Grand potential of free fermions on a two-dimensional net with coordination 5 at T = 1/2

The infinite net has sites A and B in each cell (r₁,r₂). The bonds are A–A(0,1), A–B, A–B(−1,−1), A–B(−1,1), B–B(0,1) and their translates, where a bare letter means cell 0. Spinless fermions hop with the one-particle matrix h, whose elements are −1 on every bond, with site energies 1 on A and −1 on B measured from the chemical potential. With Boltzmann's constant 1, bound W = −T ln 2 − Ω, where Ω is the grand potential per site.

Bounds are rounded outwards (lower ones down, upper ones up), and the gaps between them come from the printed numbers.

Over h's eigenvalues ε, Ω = ⟨ε⟩/2 − T⟨ln 2cosh(ε/2T)⟩. So W is the mean of g(x) = (1/2) ln cosh(√x) over the spectrum of x = h². As a sum of T ln(1 + x/ν²) over Matsubara frequencies ν, g has derivatives of alternating sign. The largest absolute row sum of h is 6, so x ≤ 36.

Summing the squares in a row of hᵏ gives the diagonal of h²ᵏ.
h²: 6×1² = 6; h⁴: 6² + 4² + 8×2² + 4×1² = 88; h⁶: 2×18² + 2×15² + 12² + 10² + 2×6² + 2×5² + 6×4² + 4×3² + 2² + 8×1² = 1608; h⁸: 88² + 72² + 2×50² + 4×44² + 2×32² + 4×28² + 4×12² + 13×8² + 8×4² + 2×2² + 4×1² = 32404.

For k = 0, 1, …, the moments mₖ = ⟨xᵏ⟩ begin 1, 6, 88, 1608, 32404, 692536, 15395488, 351940336. The means of (36 − x)xᵏ begin 30, 128, 1560, 25484, 474008, 9535808.

A Gauss, Radau or Lobatto rule replaces the spectrum by a few weighted nodes with the same moments up to order K, fixing none, one or both ends of x's range as nodes. The others are the roots of a polynomial that is orthogonal under the weight which vanishes at those ends. The rule integrates a Hermite interpolant of g, whose remainder has one sign, so rules with a node at 0 give lower bounds and the others upper bounds.
K = 1: Lobatto gives (5/6) g(0) + (1/6) g(36), so W ≥ 0.442.
   Gauss gives g(6), so W ≤ 0.882.
K = 2: Radau gives (13/22) g(0) + (9/22) g(44/3), so W ≥ 0.641.
   Radau gives (225/238) g(64/15) + (13/238) g(36) ≈ 0.6563 + 0.1449, so W ≤ 0.802.
K = 3: Lobatto gives 0.54160 g(0) + 0.44105 g(195/16) + (119/6858) g(36) ≈ 0 + 0.617 + 0.046, so W ≥ 0.663.
   Gauss, from the roots of 13x² − 270x + 476, gives 0.7598 g(1.945) + 0.24023 g(18.824) ≈ 0.2892 + 0.4379, so W ≤ 0.728.
K = 4: Radau, from the roots of 34x² − 945x + 4748, gives 0.4360 g(0) + 0.4077 g(6.584) + 0.1563 g(21.21) ≈ 0 + 0.3830 + 0.3058, so W ≥ 0.688.
   Radau, from the roots of 3802x² − 70605x + 103544, gives 0.7211 g(1.605) + 0.27308 g(16.965) + 0.005821 g(36) ≈ 0.2344 + 0.4678 + 0.0154, so W ≤ 0.718.
K = 5: Lobatto, from the roots of 51772x² − 1307374x + 5626139, gives 0.4059 g(0) + 0.40488 g(5.5023) + 0.187134 g(19.7502) + 0.002119 g(36) ≈ 0 + 0.33639 + 0.35098 + 0.00562, so W ≥ 0.692.
   Gauss, from the roots of 7245x³ − 254824x² + 2121975x − 1957298, gives 0.63121 g(1.051) + 0.26625 g(11.23) + 0.10254 g(22.90) ≈ 0.143 + 0.354 + 0.210, so W ≤ 0.707.

Gaps are relative to the last row's midpoint, W ≈ 0.702, and some odd K are skipped.
K | W ≥ | W ≤ | gap/W
6 | 0.6991 | 0.7053 | 0.88%
7 | 0.7000 | 0.7032 | 0.46%
8 | 0.7013 | 0.7028 | 0.21%
10 | 0.70176 | 0.70214 | 0.054%
12 | 0.701868 | 0.701965 | 0.014%
14 | 0.701894 | 0.701920 | 0.0037%
16 | 0.7019021 | 0.7019088 | 0.00095%
18 | 0.7019042 | 0.7019061 | 0.00027%
20 | 0.70190485 | 0.70190535 | 7.1×10⁻⁵%
These rules and 20 exact moments took 0.2 s. The high-temperature series begins 3/2 − 11/3 + 268/15 − 137717/1260 ≈ −93.60, with growing terms. Over a range of T, K = 8 gives:
T | W ≥ | W ≤
2 | 0.330463 | 0.330464
1 | 0.525029 | 0.525047
1/2 | 0.7013 | 0.7028
1/4 | 0.820 | 0.833
1/8 | 0.884 | 0.915

Now reverse the hopping's sign on the A–A(0,1) bonds.
h²: 6×1² = 6; h⁴: 6² + 4×2² + 4×1² = 56; h⁶: 3×10² + 2×9² + 8² + 3×4² + 2×3² + 11×2² + 12×1² = 648.
The moments become 1, 6, 56, 648, 8436, 118136, …, first differing at m₂. With the same K for both models, it takes K = 3 to prove that this lowers Ω, by W ≥ 0.774 against the old bound, W ≤ 0.728.